The second G° level of three bosons on a centre of charge 10, by projecting the repulsion

Three identical spinless bosons of unit mass and charge −1 move around a fixed charge Z = 10. In the continuum and in atomic units, H = Σᵢ(pᵢ²/2 − 10/rᵢ) + Σᵢ<ⱼ 1/rᵢⱼ. The sector G° has L = 4 and odd parity, with multiplets at E₁ ≤ E₂ ≤ …. Enclose E₂.

Bounds and ranges are rounded outwards (lower ends down, upper ends up), with levels without repulsion and the blocks' levels rounded down. The shares kept and each step's gap come from the printed numbers.

Without repulsion the orbitals lie at −50/n², and G° begins with 1s2p5g at −64.5; 1s2p6g at −63.889; 1s2p7g at −63.521. So E₂ ≥ −63.889. As Z → ∞ the second level becomes 1s2p6g. The hydrogenic Slater integrals of 1s2p6g, in units of Z, are F⁰ = 59/243, G¹ = 112/2187 for 1s2p; F⁰ = 0.02778, G⁴ = 1.071×10⁻⁷ for 1s6g; F⁰ = 0.02777, F² = 0.001510, G³ = 1.174×10⁻⁴, G⁵ = 8.265×10⁻⁵ for 2p6g.

For a projector P on pair functions, Cauchy–Schwarz gives 1/r₁₂ ≥ P(P r₁₂ P)⁻¹P (Bazley). With a single function this replaces ⟨1/r₁₂⟩ by 1/⟨r₁₂⟩. At Z = 10 the three pairs of 1s2p6g G° are:
pair | number | ⟨1/r₁₂⟩ | ⟨r₁₂⟩ | share kept
1s2p P° | 1 | F⁰ + G¹/3 = 2.599 | 0.5108 | 75%
1s6g G | 1 | F⁰ + G⁴/9 = 0.2778 | 4.403 | 82%
2p6g G° | 1 | F⁰ − F²/5 − G³/21 + G⁵/33 = 0.2746 | 4.433 | 82%
Summed over pairs, that keeps 2.41 of a repulsion of 3.15.

Let P cover all pairs from 1s, 2p, 5g–6g, so that a boson outside this set feels no repulsion. Lower all omitted orbitals of each l to the first of them, written for instance ≥7g (Fox). This comparison Hamiltonian splits into blocks. The inner block, with all three in the set, has seven states, starting at −61.832 and −61.414. The others have infinitely degenerate levels. Here are the lowest few, one for each symmetry of the core, which is named by its largest component:
1s2p P° + ≥7g: −60.543 − 50/49 ≥ −61.564
1s + ≥3d, ≥4f: −50.000 − 50/9 − 50/16 ≥ −58.681
1s5g G + ≥3p: −51.629 − 50/9 ≥ −57.185
The first undercuts −61.414, so E₂ ≥ −61.564.

Next we add hydrogenic shells or compact orbitals r^(l+j) exp(−8r), j = 0, 1, …, whose one-boson levels are also replaced by lower bounds. Compact (1,1) means one s and one p in all. At each step E₂ lies above the lesser of the two block columns, and below full CI in the same orbitals, all verified in interval arithmetic. Gaps are relative to 2.945, the best CI energy's rise above −63.889, and times leave out the integrals and the other moves.
step | added | states | inner block's second level | lowest other block | CI | gap | seconds | other moves tried, and their gaps
1 | 1s, 2p, 5g–6g | 7 | −61.414 | P° + ≥7g at −61.564 | −60.663 | 31% | 0.1 | –
2 | compact (1,1) | 18 | −61.134 | P° + ≥7g at −61.283 | −60.766 | 18% | 0.03 | 7g: 22%
3 | 7g | 36 | −61.157 | P° + ≥8g at −61.044 | −60.890 | 9.1% | 0.04 | compact (2,2,1): 12%
4 | compact (2,2,1) | 93 | −61.032 | P° + ≥8g at −60.918 | −60.931 | 3.4% | 0.05 | 3p, 8g: 7.1%
5 | compact (3,3,2,1) | 293 | −61.006 | P° + ≥8g at −60.892 | −60.939 | 2.3% | 0.2 | 3p, 8g: 3.0%
6 | compact (5,4,3,2) | 671 | −60.991 | P° + ≥8g at −60.877 | −60.941 | 1.7% | 0.2 | 3p, 8g: 2.1%
7 | compact (7,6,5,4,3) | 3556 | −60.976 | P° + ≥8g at −60.863 | −60.943 | 1.1% | 0.5 | 3p, 8g: 1.6%
8 | 3p, 8g | 4500 | −60.975 | P° + ≥9g at −60.699 | −60.944 | 1.1% | 0.9 | –
9 | 4p, 9g | 5591 | −60.975 | P° + ≥10g at −60.581 | −60.944 | 1.1% | 0.7 | –
Step 3 moves the limiting block's ≥7g to ≥8g, worth 50(1/49 − 1/64) = 0.239, and the bound, now set by the inner block, gains 0.126. Thus −60.975 ≤ E₂ ≤ −60.944, from step 9.

These diagnostics are uncertified, and use unrounded values. The last CI state's repulsion of 2.73 comes mainly from the pair symmetries below. The fourth column is the share that the projection misses in each step's own CI state. The last is how far the second inner level, whichever state that then is, falls if this symmetry's repulsion is dropped.
symmetry | pairs | repulsion | missed at steps 1–9 | fall
P° | 1.00 | 2.29 | 25%, 6.5%, 6.5%, 3.4%, 2.3%, 1.7%, 1.1%, 1.1%, 1.1% | 2.42
G | 1.00 | 0.222 | 15%, 15%, 1.3%, 1.3%, 1.3%, 1.3%, 0.42%, 0.33%, 0.28% | 0.238
G° | 1.00 | 0.220 | 15%, 15%, 1.7%, 1.7%, 1.7%, 1.7%, 0.96%, 0.88%, 0.83% | 0.234
In all 0.027 is missed, 91% of it in P° pairs, against a last gap of 0.031. Traces aside, the CI state (in brackets, the inner block's) has 1.000 (1.000) s, 1.000 (1.000) p and 1.000 (1.000) g bosons, and in unscreened orbitals it includes 64% (67%) 1s2p6g, 27% (24%) 1s2p7g, 7.3% (7.2%) 1s2p5g and 0.73% (0.73%) 1s3p6g.

A core with L = 0 and even parity can't couple with a free boson to G°. The G° continuum starts at the lowest P° level of two bosons, which a separate calculation puts in [−60.056, −60.055]. So E₂ is bound by 0.888 to 0.920. Step 9's other eigenvalues put E₁ in [−61.369, −61.338]. With the inner block's next level in place of its second, the lower bound on E₃ first clears −60.944 at step 4, with −60.918, and reaches −60.738 at step 8, which proves E₃ − E₂ ≥ 0.206.

Beyond first order, Δ = E₂ + (23/36)Z² − 0.31511Z lies in [−0.238, −0.206]. Projection and CI at other charges give:
Z = 6 (1s, 2p–3p, 5g–9g + 25 compact): E₂ in [−21.328, −21.315], Δ in [−0.219, −0.205]
Z = 18 (1s, 2p–6p, 5g–10g + 25 compact): E₂ in [−201.604, −201.533], Δ in [−0.276, −0.204]